17 spin-polarized electrons in a two-dimensional parabolic dot

N = 17 spin-polarized electrons have H = Σ½(pᵢ² + rᵢ²) + ΣV(rᵢⱼ) on ℝ², in oscillator units, with V = 2/r for each of 136 pair distances r. The ratio of the oscillator length to the effective Bohr radius is thus 2. E is the ground-state energy.

Bounds are rounded outwards (lower ones down, upper ones up), and the constants in the tangent bound in the safe direction. Gaps come from the printed numbers.

Filling shells gives 1 × 1 + 2 × 2 + 3 × 3 + 4 × 4 + 5 × 5 + 2 × 6 = 67 for V = 0, of which 66 is internal. Keeping fractions x of the internal kinetic energy and y of the trap leaves 66√(xy).

Tangent: convexity in r² gives 1/r ≥ 3/(2 × 3.75) − r²/(2 × 3.75³). Over 136 pairs that uses 17 × 2/3.75³ ≤ 0.64475 of the trap, so E ≥ 1 + 66√0.35525 + 408/3.75, at least 149.13.

Pairs: give them 0.1 of the kinetic energy and 0.69 of the trap, as 0.2p²/17 + 0.69r²/34 + 2/r each. Its levels are certified to be at least 0.8459 in odd states. So E ≥ 1 + 66√(0.9 × 0.31) + 136 × 0.8459 ≥ 150.90. Giving them everything, as Hall and Post do, yields 142.30.

Onsager: centre a countercharge 17 on the centre of mass, ρ = 0, with surface density ∝ √(4.9² − ρ²). In the plane its potential is at least 12.75π(1 − ρ²/48.02)/4.9, and its self-energy is 86.7π/4.9. Spreading each electron on a sphere of radius 4.9/√51 costs at most √51/4.9. As field energy is positive, ΣV + 0.68093 × ½Σρᵢ² ≥ 2 × (83.380 − 24.776) up to rounding, so E ≥ 1 + 66√0.31907 + 117.208, at least 155.48.

From above, average the C(6, 2) determinants of least quanta at internal frequency Ω. By relative quanta q, with 1/r in units of √(πΩ/2):
q | pairs | ⟨1/r⟩ | product
1 | 6215/128 | 1/2 | 24.277
3 | 1459/32 | 3/8 | 17.098
5 | 1821/64 | 5/16 | 8.892
7 | 371/32 | 35/128 | 3.170
9 | 231/128 | 63/256 | 0.444
The sum is 53.881, so the energy is 1 + 33(Ω + 1/Ω) + 135.060√Ω, and Ω = 0.51 gives E ≤ 178.99.

Relative to the shift 178.99 − 67, the gaps are 27% for the tangent, 25% for pairs and 21% for Onsager, so 155.48 ≤ E ≤ 178.99.

For other N:
N | free | tangent point | tangent bound | radius | Onsager | Ω | upper
8 | 22 | 3.05 | 42.40 | 4.15 | 40.15 | 0.58 | 48.84
16 | 61 | 3.65 | 134.71 | 4.85 | 139.46 | 0.51 | 161.16
18 | 73 | 3.8 | 164.01 | 5 | 172.12 | 0.5 | 197.42
34 | 188 | 4.6 | 469.53 | 5.95 | 526.39 | 0.45 | 582.52